A ferromagnet with one antiferromagnetic bond on an octahedron

For spins ½, Dᵢⱼ = 1/4 − Sᵢ·Sⱼ projects a pair on its singlet. Up to which K is the polarized state, of energy 0, a ground state?
  (a) H = D₁₂ + 2D₁₃ + 2D₁₅ + 4D₂₃ + 2D₂₄ + 4D₂₆ + D₃₅ + 4D₃₆ + 2D₄₅ + D₄₆ + 2D₅₆ − K·D₁₄
  (b) H = D₁₂ + 3D₁₃ + D₁₄ + 3D₁₅ + 3D₂₃ + D₂₄ + 3D₂₆ + D₃₆ + 3D₄₅ + 3D₄₆ + D₅₆ − K·D₃₅

Bounds are rounded outwards (lower ones down, upper ones up).

(a) By the octopus inequality of Caputo, Liggett and Richthammer, a star of positive couplings obeys Σᵢ JᵢDₖᵢ ≥ Σ JᵢJⱼDᵢⱼ/ΣJ, summed over the pairs of its ends, just as a star of conductances equals a mesh. Remove sites 2, 3, 5 and 6 in turn:
  D₁₂ + 4D₂₃ + 2D₂₄ + 4D₂₆ ≥ (4/11)D₁₃ + (2/11)D₁₄ + (4/11)D₁₆ + (8/11)D₃₄ + (16/11)D₃₆ + (8/11)D₄₆, making (26/11)D₁₃, (60/11)D₃₆ and (19/11)D₄₆
  (26/11)D₁₃ + (8/11)D₃₄ + D₃₅ + (60/11)D₃₆ ≥ (208/1155)D₁₄ + (26/105)D₁₅ + (104/77)D₁₆ + (8/105)D₄₅ + (32/77)D₄₆ + (4/7)D₅₆, making (38/105)D₁₄, (236/105)D₁₅, (12/7)D₁₆, (218/105)D₄₅, (15/7)D₄₆ and (18/7)D₅₆
  (236/105)D₁₅ + (218/105)D₄₅ + (18/7)D₅₆ ≥ (12862/19005)D₁₄ + (1062/1267)D₁₆ + (981/1267)D₄₆, making (188/181)D₁₄, (462/181)D₁₆ and (528/181)D₄₆
  (462/181)D₁₆ + (528/181)D₄₆ ≥ (1232/905)D₁₄, making (12/5)D₁₄
So H ≥ (12/5 − K)D₁₄, whatever the number of flipped spins.

One flipped spin with amplitudes cᵢ has 2⟨ψ|Dᵢⱼ|ψ⟩ = (cᵢ − cⱼ)². Take the network's voltages, in reverse order: c₁ = 30, c₄ = 0,
  c₆ = (8c₄ + 7c₁)/15 = 14
  c₅ = (118c₁ + 109c₄ + 135c₆)/362 = 15
  c₃ = (26c₁ + 11c₅ + 60c₆ + 8c₄)/105 = 17
  c₂ = (c₁ + 4c₃ + 2c₄ + 4c₆)/11 = 14
Then 2⟨ψ|H|ψ⟩ = 16² + 2·13² + 2·15² + 4·3² + 2·14² + 2² + 4·3² + 2·15² + 14² + 2·1² − 30²K = 2160 − 900K. The threshold is exactly K = 12/5 = 2.4.

Subtracting the mean of c leaves this unchanged, and makes the squared norm 1806 − 90²/6 = 456. At K = 3, then, the ground-state energy is at least 12/5 − 3 = −3/5 = −0.6 and at most (2160 − 2700)/(2·456) = −45/76 ≤ −0.5921. Numerically (uncertified) it is −0.593.

(b) Remove sites 1, 2, 4 and 6 in turn:
  D₁₂ + 3D₁₃ + D₁₄ + 3D₁₅ ≥ (3/8)D₂₃ + (1/8)D₂₄ + (3/8)D₂₅ + (3/8)D₃₄ + (9/8)D₃₅ + (3/8)D₄₅, making (27/8)D₂₃, (9/8)D₂₄ and (27/8)D₄₅
  (27/8)D₂₃ + (9/8)D₂₄ + (3/8)D₂₅ + 3D₂₆ ≥ (27/56)D₃₄ + (9/56)D₃₅ + (9/7)D₃₆ + (3/56)D₄₅ + (3/7)D₄₆ + (1/7)D₅₆, making (6/7)D₃₄, (9/7)D₃₅, (16/7)D₃₆, (24/7)D₄₅, (24/7)D₄₆ and (8/7)D₅₆
  (6/7)D₃₄ + (24/7)D₄₅ + (24/7)D₄₆ ≥ (8/21)D₃₅ + (8/21)D₃₆ + (32/21)D₅₆, making (5/3)D₃₅, (8/3)D₃₆ and (8/3)D₅₆
  (8/3)D₃₆ + (8/3)D₅₆ ≥ (4/3)D₃₅, making 3D₃₅
So H ≥ (3 − K)D₃₅.

The voltages are c₃ = 6, c₅ = 0,
  c₆ = (c₃ + c₅)/2 = 3
  c₄ = (4c₅ + 4c₆ + c₃)/9 = 2
  c₂ = (9c₃ + 3c₄ + 8c₆ + c₅)/21 = 4
  c₁ = (c₂ + 3c₃ + c₄ + 3c₅)/8 = 3
Then 2⟨ψ|H|ψ⟩ = 1² + 3·3² + 1² + 3·3² + 3·2² + 2² + 3·1² + 3² + 3·2² + 3·1² + 3² − 6²K = 108 − 36K. The threshold is exactly K = 3.

The squared norm becomes 74 − 18²/6 = 20. At K = 4, then, the ground-state energy is at least 3 − 4 = −1 and at most (108 − 144)/(2·20) = −9/10 = −0.9. Numerically it is −0.915.